The vertical singlet–triplet gap of GaAl, by partitioning

GaAl has a bond of 2.74 Å, with z pointing from Ga to Al. Ĥ is the Coulomb Hamiltonian of 6 electrons (38 more are frozen) in 8 orbitals: 10σ² 11σ² 12σ¹ 5π¹ of Hartree–Fock (ROHF) in cc-pVTZ, and the 4 virtual combinations closest to the STO-3G space. Its rounded integrals define a finite-basis problem, not the continuum one. Energies are in mEh, with totals counted from E(ROHF) = −2165.164 Eh. The spin-averaged Fock levels are 10σ −485 (66% on Ga), 11σ −351 (61% on Al), 12σ −102 (58% on Ga), 5π −90/109, 6π 225/262 and 13σ 386 (59% on Al). Percentages are uncertified weights of orbitals on atoms and, below, of vectors in excitations i → a of the ROHF determinant (only the largest are listed). The active orbitals are then relaxed to minimize the mean energy of the two states below (CASSCF), and keep their names.

Bound G = E(triplet) − E(singlet) between the lowest states of each spin in these orbitals (labels in C₂v), from growing sets of perturbatively selected configurations. Bounds are rounded outwards. Widths are taken from the printed bounds; other table entries, intermediate steps and diagnostics use unrounded values.

As an exception, the bounds on G come from the printed bounds on the two energies. The Ritz bound U is rounded up.

Each set starts from the heaviest configuration in its spin's lowest state, as found by an untimed diagonalization. The kept configurations give a Ritz bound U, with residual r. Replacing Ĥ's block among the others by anything smaller gives a lower bound, as a small Schur complement. Two choices are a flat floor q, and a scaled diagonal U + κ(D − U), with D each configuration's mean energy. The best q and κ are found from that whole block, and proved by Cholesky factorizations. For small r, the scaled bound is usually about U − e₂/κ, where e₂ = Σr²/(D − U) is the second-order correction.

The singlet (288 ¹B₁ states) starts from ROHF's occupations. Its largest second-order terms are 13.4 (11σ → 13σ), 8.34 (11σ² → 6π²) and 7.00 (10σ 11σ → 5π 6π). With a residual norm of 183.81 and q = 69, the flat bound is 46.43 − √(22.57² + 183.81²) ≈ −138.8.
kept | ms | U | ‖r‖ | q | flat bound | e₂ | κ | scaled bound | state that limits κ
1 | 33 | 23.9 | 184 | 69 | −138.8 | 61.6 | 0.21 | −109.3 | 68% 5π → 6π
4 | 32 | 6.6 | 161 | 69 | −126.6 | 39.9 | 0.26 | −90.0 | 66% 5π → 6π
14 | 30 | −11.1 | 129 | 70 | −110.9 | 22.2 | 0.31 | −69.8 | 63% 5π → 6π
30 | 33 | −30.3 | 76.5 | 70 | −115.3 | 6.55 | 0.35 | −52.9 | 61% 5π → 6π
66 | 31 | −35.6 | 46.8 | 218 | −46.1 | 2.03 | 0.51 | −40.1 | 14% 11σ² → 6π²
131 | 51 | −37.50 | 21.7 | 364 | −38.88 | 0.412 | 0.62 | −38.23 | 22% 11σ 12σ → 6π²
With 66 kept, the scaled bound is 2.1 under the uncertified −37.965, and the flat one 8.1. Plain U − e₂ is no bound: with 1 kept it gives −37.7, above that −37.965.

The triplet (384 ³B₁ states) starts from ROHF's occupations. Its largest second-order terms are 8.76 (11σ → 13σ), 8.34 (11σ² → 6π²) and 7.69 (10σ 11σ → 5π 6π). With a residual norm of 175.10 and q = 47, the flat bound is 24.46 − √(22.54² + 175.10²) ≈ −152.1.
kept | ms | U | ‖r‖ | q | flat bound | e₂ | κ | scaled bound | state that limits κ
1 | 50 | 2.0 | 175 | 47 | −152.1 | 57.6 | 0.22 | −122.0 | 51% 5π → 6π
4 | 50 | −5.8 | 163 | 48 | −144.8 | 45.5 | 0.25 | −110.3 | 51% 5π → 6π
19 | 41 | −24.0 | 138 | 48 | −135.6 | 27.6 | 0.31 | −93.1 | 52% 5π → 6π
38 | 52 | −45.9 | 76.1 | 50 | −138.0 | 7.03 | 0.37 | −68.4 | 55% 5π → 6π
89 | 55 | −51.9 | 43.3 | 79 | −86.7 | 1.83 | 0.47 | −56.2 | 56% 5π → 6π
175 | 110 | −53.55 | 19.5 | 285 | −55.02 | 0.346 | 0.57 | −54.25 | 32% 11σ 12σ → 6π²
With 89 kept, the scaled bound is 2.3 under the uncertified −53.936, and the flat one 33. Plain U − e₂ is no bound: with 4 kept it gives −51.3, above that −53.936. Ignoring the signs outside the kept 89, as Gershgorin's discs do, would cut κ from 0.47 to −0.32.

Factorizations show that no other symmetry of either spin in this space falls below its bound. Row by row, with the better lower bound, G lies in [−145.9, 111.3], [−116.9, 84.2], [−82.0, 45.8], [−38.1, 7.0], [−20.6, −11.8] and [−16.75, −15.32]. The last is [−0.456, −0.416] eV, with a width of 9.0% of the uncertified |G| = 15.97 mEh. In this space the triplet is lower, as row 5 is the first to show.

Varying Ga–Al, with new orbitals and about 45% kept:
Ga–Al | singlet | energy | triplet | energy | G
2.40 Å | ¹B₁, 89% ROHF's occupations | [−24.17, −23.29] | ³B₁, 90% ROHF's occupations | [−40.80, −40.13] | [−17.51, −15.96]
2.74 Å | ¹B₁, 89% ROHF's occupations | [−38.23, −37.50] | ³B₁, 90% ROHF's occupations | [−54.25, −53.55] | [−16.75, −15.32]
3.20 Å | ¹A₁, 86% 5π → 12σ | [−42.78, −42.25] | ³B₁, 89% ROHF's occupations | [−46.71, −46.17] | [−4.46, −3.39]
3.70 Å | ¹A₁, 84% 5π → 12σ | [−34.50, −34.12] | ³B₁, 86% ROHF's occupations | [−33.47, −33.14] | [0.65, 1.36]
4.40 Å | ¹A₁, 77% 5π → 12σ | [−23.51, −23.34] | ³B₁, 53% ROHF's occupations | [−19.19, −18.72] | [4.15, 4.79]

So G has opposite signs at 3.20 Å and 3.70 Å.